Ising model on the Shastry–Sutherland lattice, with J₁, J₂, J₅ and Y

The infinite Shastry–Sutherland lattice has sites (1,−2), (−2,−1), (2,1), (−1,2), repeated with periods (6,0) and (0,6), with metric R² = x² + y². Each site has a spin σ = ±1, and H = Σ J σᵢσⱼ + Σ Y σᵢσⱼσₖσₗ, counting each pair once, with couplings labelled by symmetry class. Y acts on every image of the 4-site cluster (1,−2), (4,−1), (2,1), (−1,2) (2 per site).

class | R² | example | pairs per site
1 | 8 | (4,−1) to (2,1) | 1/2
2 | 10 | (2,1) to (−1,2) | 2
5 | 34 | (1,−2) to (−4,1) | 2

Bound the ground-state energy per site, E₀, for (J₁, J₂, J₅, Y) = (4, −3, 3, 1), (3, 1, −3, −1), (5, 2, −3, 1), (5, −1, −1, 1) and (−6, −2, 1, 2).

With spatial averages C = ⟨σᵢσⱼ⟩ and U = ⟨σᵢσⱼσₖσₗ⟩, the energy per site is E = (1/2)J₁C₁ + 2J₂C₂ + 2J₅C₅ + 2YU. An inequality that holds in every state of a small cluster can be averaged over all the cluster's symmetry images. That makes it a linear constraint on these moments in any configuration, periodic or not. Below, a, b, c, … are the values on a cluster's sites, in order, and brackets give the classes of their pairs. Each step adds a constraint that the last optimum violates, and minimizes E again. The steps were picked from a wider search, with the final certificate known.

For (4, −3, 3, 1), E = 2C₁ − 6C₂ + 6C₅ + 2U. Term by term, E ≥ −16 at the moments (C₁, C₂, C₅, U) = (−1, 1, −1, −1).
On the triangle a (2,1), b (−1,2), c (1,4) [bc in class 1; ab, ac in 2], ⟨(b+c−a)²⟩ = 3 + 2C₁ − 4C₂ ≥ 1, as the sum is odd, so L₁ = 1 + C₁ − 2C₂ ≥ 0. It was −2 at the last optimum; now linear programming gives E ≥ −12 at (1, 1, −1, −1).
On the triangle a (4,−1), b (2,1), c (−1,2) [ab in 1; bc in 2; ac in 5], (a−b+c)² ≥ 1 gives L₂ = 1 − C₁ − C₂ + C₅ ≥ 0. It was −2; now E ≥ −32/3 at (−1/3, 1/3, −1, −1).
On (4,−1), (−1,2), (1,4) [bc in 1; ab, ac in 5], (a+b+c)² ≥ 1 gives L₃ = 1 + C₁ + 2C₅ ≥ 0. It was −4/3; now E ≥ −8 at (0, 1/2, −1/2, −1).
On a (1,−2), b (4,−1), c (2,1), d (−1,2), add these lines, whose means follow the arrows:
  −(ab + cd) → −2C₂
  abcd → U
Over 2⁴ states the least sum is −1, so L₄ = 1 − 2C₂ + U ≥ 0. It was −1; now E ≥ −6 at (0, 1/2, −1/2, 0).
The certificate is E + 6 = (1/2)L₁ + L₂ + (5/2)L₃ + 2L₄, in which no term is negative. From above, a search of periodic cells suggests σ = −1 only where y ≡ 1, 2, 10, 11 mod 12 (8-site cell). Per cell 2 of 4, 4 of 16 and 12 of 16 pairs are antiparallel, which matches the optimum, so E₀ = −6.
Relative to the ordering energy (a uniformly random configuration’s energy minus this one’s), 6, the gap went 167%, 100%, 78%, 33%, 0, and dropping one constraint reopens it to 11% (L₁), 33% (L₂), 67% (L₃) or 33% (L₄). For general couplings the multipliers are (J₁ − 6J₂ − 2J₅ − 12Y)/8 on L₁, (2J₅ − J₁ − 2J₂ − 4Y)/4 on L₂, (J₁ + 2J₂ + 6J₅ + 4Y)/8 on L₃ and 2Y on L₄. Varying Y alone, the proof holds for 0 ≤ Y ≤ 4/3.

For (3, 1, −3, −1), E = (3/2)C₁ + 2C₂ − 6C₅ − 2U. With L₁ to L₄, E ≥ −23/2 at (−1, −1, 1, 1).
On the sites of L₃, (b+c−a)² ≥ 1 gives L₅ = 1 + C₁ − 2C₅ ≥ 0. It was −2; now E ≥ −17/2 at (1, −1, 1, 1).
On the sites of L₂, (b+c−a)² ≥ 1 gives L₆ = 1 − C₁ + C₂ − C₅ ≥ 0. It was −2; now E ≥ −13/2 at (−1/3, −1, 1/3, 1).
On the sites of L₁, (a+b+c)² ≥ 1 gives L₇ = 1 + C₁ + 2C₂ ≥ 0. It was −4/3; now E ≥ −6 at (0, −1/2, 1/2, 1).
On the sites of L₄, add:
  ac → C₂
  −bd → −C₅
  −abcd → −U
Over 2⁴ states the least sum is −1, so L₈ = 1 + C₂ − C₅ − U ≥ 0. It was −1; now E ≥ −9/2 at (1, 1, 1, 1).
The certificate is E + 9/2 = 2L₅ + (1/2)L₆ + (3/2)L₈ + (1/2)(1 − U). Take σ = +1 everywhere. Per cell 0 of 2, 0 of 8 and 0 of 8 pairs are antiparallel, which matches the optimum, so E₀ = −9/2.
Relative to the ordering energy, 9/2, the gap went 156%, 89%, 44%, 33%, 0, and dropping one constraint reopens it to 67% (L₅) or 33% (L₈). Dropping just L₆ costs nothing. As C₁ = 1 − L₆ + L₈ − (1 − U), and C₁ ≤ 1 always, any configuration within ε of E₀ has 1 − 2ε ≤ C₁ ≤ 1.

For (5, 2, −3, 1), E = (5/2)C₁ + 4C₂ − 6C₅ + 2U. With L₁ to L₈, E ≥ −7 at (0, −1/2, 1/2, −1).
On the sites of L₄, add:
  ab + cd → 2C₂
  abcd → U
Over 2⁴ states the least sum is −1, so L₉ = 1 + 2C₂ + U ≥ 0. It was −1; now E ≥ −31/6 at (1/3, 0, 2/3, −1).
On the sites of L₄, add:
  −ac → −C₂
  −bd → −C₅
  abcd → U
Over 2⁴ states the least sum is −1, so L₁₀ = 1 − C₂ − C₅ + U ≥ 0. It was −2/3; now E ≥ −51/10 at (1/5, −1/5, 3/5, −3/5).
On a (1,−2), b (−2,−1), c (−4,1), d (2,1), e (−1,2), f (1,4), add:
  ad + df → 2C₂
  −(ac + cf) → −2C₅
  af − cd → 0, in a further class 6, with R² = 36
  abce + bdef → 2U
Over 2⁶ states the least sum is −2, so L₁₁ = 1 + C₂ − C₅ + U ≥ 0. It was −2/5; now E ≥ −5 at (0, −1/2, 1/2, 0).
The certificate is E + 5 = (11/4)L₅ + (1/4)L₆ + (7/4)L₉ + (1/4)L₁₁. Take σ = −1 only where y ≡ 1, 5, 8, 10 mod 12 (8-site cell). Per cell 2 of 4, 12 of 16 and 4 of 16 pairs are antiparallel, which matches the optimum, so E₀ = −5.
Relative to the ordering energy, 5, the gap went 40%, 3.3%, 2.0%, 0, and dropping one constraint reopens it to 70% (L₅) or 2.0% (L₁₁). Dropping just L₆ or L₉ costs nothing. The simpler choice of σ = −1 only where y ≡ 1 mod 3 (4-site cell) has moments (−1, 0, 0, 1), so the certificate's nonzero terms are L₆ = 2, L₉ = 2 and L₁₁ = 2, and it lies (1/4)·2 + (7/4)·2 + (1/4)·2 = 9/2 above the lower bound.

For (5, −1, −1, 1), E = (5/2)C₁ − 2C₂ − 2C₅ + 2U. With L₁ to L₁₁, E ≥ −9/2 at (−1, 0, 0, −1).
The certificate is E + 9/2 = L₁ + L₅ + (1/2)(1 + C₁) + 2(1 + U). Take σ = −1 only where 3x − y ≡ 1, 11 mod 12 (8-site cell). Per cell 4 of 4, 8 of 16 and 8 of 16 pairs are antiparallel, which matches the optimum, so E₀ = −9/2.
For general couplings the multipliers are −J₂ on L₁, −J₅ on L₅, (J₁ + 2J₂ + 2J₅)/2 on (1 + C₁) and 2Y on (1 + U). Varying Y alone, the proof holds for Y ≥ 0. Below 0 the structure is beaten by σ = −1 only where y ≡ 1 mod 3 (4-site cell), with moments (−1, 0, 0, 1).

For (−6, −2, 1, 2), E = −3C₁ − 4C₂ + 2C₅ + 4U. With L₁ to L₁₁, E ≥ −7 at (1, 0, 0, −1).
The certificate is E + 7 = 2L₂ + L₄ + (1 − C₁) + 3(1 + U). Take σ = −1 only where x − y ≡ 1 mod 4 (8-site cell). Per cell 0 of 4, 8 of 16 and 8 of 16 pairs are antiparallel, which matches the optimum, so E₀ = −7.
Relative to the ordering energy, 7, dropping one constraint reopens the gap to 29% (L₂). Dropping just L₄ costs nothing. The simpler choice of σ = +1 everywhere has moments (1, 1, 1, 1), so the certificate's nonzero term is 1 + U = 2, and it lies 3·2 = 6 above the lower bound.

The searches whose results were kept took 0.6 s.